Weighted clusters for the spin-1/2 Heisenberg model on the simplex-decorated diamond lattice, J = (1, 1)

Spins 1/2 sit on the infinite diamond lattice with every site replaced by a fully connected group of sites, one for each of its bonds. Its 3D cell has eight sites (A1 to A8), and A4(1,0,0) is A4 shifted by (1,0,0) cells. Each cell's 16 bonds form two symmetry classes:
class 1, J₁ = 1: A1–A2, A1–A6, A1–A8, A2–A6, A2–A8, A3–A4, A3–A5, A3–A7, A4–A5, A4–A7, A5–A7, A6–A8 (making tetrahedra)
class 2, J₂ = 1: A1–A3, A2–A4(1,0,0), A5–A8(0,0,1), A6–A7(0,1,0) (making dimers)
H = Σ J Sᵢ·Sⱼ counts each bond once, with ħ = 1. Bound the ground-state energy per site, e.

Bounds are rounded outwards (lower ones down, upper ones up). Unless stated otherwise, gaps and percentages come from the printed numbers.

Let c₁, c₂ be the means of ⟨S·S⟩ over each class. Then e = 1.5 c₁ + 0.5 c₂. Adding angular momenta shows 3c₁ + c₂ ≥ −3/2 on a four-arm star (A1, A2, A3, A6, A8). Multiplying by 0.5 gives e ≥ −0.7500.

Any state bounds e from above. These repeat a unit along the given cell vectors, perhaps with commuting or disjoint gates on top, so that interval arithmetic can evaluate them on the infinite lattice.
optimized unit | repeated by | e ≤
eight unentangled spins | (1,0,0) (0,1,0) (0,0,1) | −0.25 + 10⁻⁶
eight spins with 16 commuting gates exp(−iθSᶻSᶻ), one a bond, in local axes | (1,0,0) (0,1,0) (0,0,1) | −0.4203
one 16-site cluster | (1,0,0) (1,−1,1) (0,1,1) | −0.4050
one 16-site cluster joined by four 4-site gates | (1,0,0) (1,−1,1) (0,1,1) | −0.4509

For Anderson's cluster bound, spread one cell's total couplings, 12 for c₁ and 4 for c₂, over the matching terms in a cluster, to make an operator W. Averaged over its symmetry copies, ⟨W⟩ = 8e in the ground state, so e ≥ λ/8 for its lowest eigenvalue λ. The weights can be tuned, and other terms added with weights that cancel over equivalent places, since neither changes that average. These are six of 42 clusters tried with tuned weights, each the best trade-off of bound and simplicity in its size range, except III, picked as a weaker contrast:
I, A1 with its four neighbours: A1, A3, A2, A6, A8
II, a class-1 bond with its four neighbours: A1, A2, A6, A8, A3, A4(1,0,0)
III, a class-1 triangle with three of its four neighbours and three further sites: A1, A2, A8, A3, A4(1,0,0), A5(0,0,−1), A7, A7(1,0,0), A7(0,0,−1)
IV, A1 with its four neighbours and six further sites: A1, A3, A2, A6, A8, A4, A5, A7, A4(1,0,0), A5(0,0,−1), A7(0,1,0)
V, A1 with its four neighbours and eight further sites: A1, A3, A2, A6, A8, A4, A5, A7, A4(1,0,0), A5(0,0,−1), A7(0,1,0), A5(1,0,0), A7(1,0,0)
VI, a class-1 bond with its four neighbours and eight further sites: A1, A2, A6, A8, A3, A4(1,0,0), A5(0,0,−1), A7(0,1,0), A4, A3(1,0,0), A5, A7, A5(1,0,0), A7(1,0,0)

The table has certified lower bounds on e, with the number of free weights in brackets. The gap is from a row's best bound to the best trial state's energy, relative to that energy's magnitude, 0.4509.
cluster | sites | bonds by class | equal weights | tuned weights | added pair terms | added four-site terms | gap | seconds
I | 5 | 6+1 | −0.5916 | −0.5350 (1) | none free | none free | 19% | <0.1
II | 6 | 6+2 | −0.5916 | −0.5350 (2) | −0.5350 (3) | −0.5350 (8) | 19% | <0.1
III | 9 | 6+3 | −0.8071 | −0.6060 (1) | −0.6059 (2) | none free | 34% | 0.1
IV | 11 | 12+4 | −0.5581 | −0.5093 (4) | −0.5033 (8) | −0.4972 (52) | 10% | 2
V | 13 | 15+4 | −0.5833 | −0.5073 (11) | −0.5019 (35) | not run | 11% | 5
VI | 14 | 18+4 | −0.5645 | −0.5011 (7) | −0.4990 (20) | not run | 11% | 3
On IV, tuned weights close 46% of the gap from −0.5581, added pair terms 5.6% and added four-site terms 5.7%. The 6 sites of II beat the 9 of III by 0.0709.

Number the sites of VI from 1 to 14. Each row's terms share its weight evenly.
for | terms | equal weight | mean in a ground state of that W | tuned weight
c₁ | 1–2 | 2/3 | −0.344 | 1.542
c₁ | 1–3, 1–4, 2–3, 2–4 | 8/3 | −0.052 | 4.866
c₁ | 3–4 | 2/3 | −0.118 | 0.834
c₁ | 5–9, 6–10 | 4/3 | −0.159 | 1.251
c₁ | 5–11, 5–12, 6–13, 6–14 | 8/3 | −0.159 | 2.501
c₁ | 9–11, 9–12, 10–13, 10–14 | 8/3 | −0.250 | 0.671
c₁ | 11–12, 13–14 | 4/3 | −0.250 | 0.335
c₂ | 1–5, 2–6 | 2 | −0.500 | 3.327
c₂ | 3–8, 4–7 | 2 | −0.717 | 0.673
Equal weights let c₁ be −0.344 on 1–2 but −0.052 on the equivalent 1–3. Tuning gives these two terms the weights 1.5 and 1.2, and both means become −0.151 in a mixture of the tuned W's lowest states. For total Sᶻ = 0, 1, 2, 3, 4, W's lowest levels are −4.0084, −4.0081, −4.0034, −4.0012, −3.3894, and no other sector goes below the least of them. With these rounded weights, interval Cholesky factorization proves W ≥ −4.0084, so e ≥ −0.5011.

That optimum still tells apart operators that the lattice makes equivalent. Added terms equalize the sets (a), (b) and (c) in turn, each the best of up to four tried, using nine of the 13 further free weights.
set | added terms | mean just before its turn | weight
(a) | S·S on 5–6 | −0.091 | 0.29
(a) | S·S on 5–7, 5–8, 6–7, 6–8 | −0.095 | 0.09
(a) | S·S on 7–8 | −0.151 | −0.38
(b) | S·S on 1–13, 1–14, 2–11, 2–12 | −0.056 | −0.06
(b) | S·S on 3–9, 3–10, 4–9, 4–10 | −0.025 | 0.05
(b) | S·S on 3–11, 3–13, 4–12, 4–14 | −0.025 | 0.01
(c) | S·S on 1–6, 2–5 | 0.092 | 0.59
(c) | S·S on 1–7, 1–8, 2–7, 2–8 | 0.093 | 0.45
(c) | S·S on 1–9, 2–10 | 0.088 | −0.33
(c) | S·S on 1–11, 1–12, 2–13, 2–14 | 0.087 | −0.7
(c) | S·S on 3–5, 3–6, 4–5, 4–6 | 0.087 | 0.24
(c) | S·S on 3–7, 4–8 | 0.080 | −0.25
The nine earlier weights are now 1.61, 5.11, 1.09, 1.04, 2.1, 0.7, 0.35, 3.09, 0.91. With this rounding, W ≥ −3.9934, so e ≥ −0.4992, a gain of 0.0019. With unrounded weights, the three steps bring 74%, 6% and 20% of the gain. The table's −0.4990 comes from a separate certificate, with all 20 free weights tuned to seven decimals.

The best lower bound is the table's entry for IV with added four-site terms, whose certificate isn't printed. So −0.4972 ≤ e ≤ −0.4509, which is 0.2009 to 0.2472 below the unentangled state's −0.25. Diagonalizing 16 sites with periods (1,0,0) (1,−1,1) (0,1,1) gives an uncertified −0.5097, which the lower bound rules out for the infinite lattice.
uncertified mean | optimum of cluster IV | best trial state | difference × coefficient in e
c₁ | −0.1467 | −0.1286 | 0.0272
c₂ | −0.5541 | −0.5160 | 0.0191
The last column adds up to 0.0463, which is cluster IV's gap.

Retuning cluster V, without added terms, at other values of J₂ gives these bounds, beside its uncertified means:
J₂ | e ≥ | c₁ | c₂
0.25 | −0.3804 | −0.25 | −0.10
0.5 | −0.4018 | −0.22 | −0.26
0.75 | −0.4454 | −0.19 | −0.43
1.25 | −0.5796 | −0.13 | −0.61
1.5 | −0.6578 | −0.12 | −0.64
2 | −0.8241 | −0.09 | −0.68
Used as a trial state at another J₂, the original ground state has energy e + (0.5 c₂)(J₂ − 1), which can't be below that row's bound. Since e ≤ −0.4509, J₂ = 2 gives c₂ ≥ (−0.8241 + 0.4509)/0.5 ≥ −0.747 and J₂ = 0.5 gives c₂ ≤ (−0.4018 + 0.4509)/(−0.25) ≤ −0.196.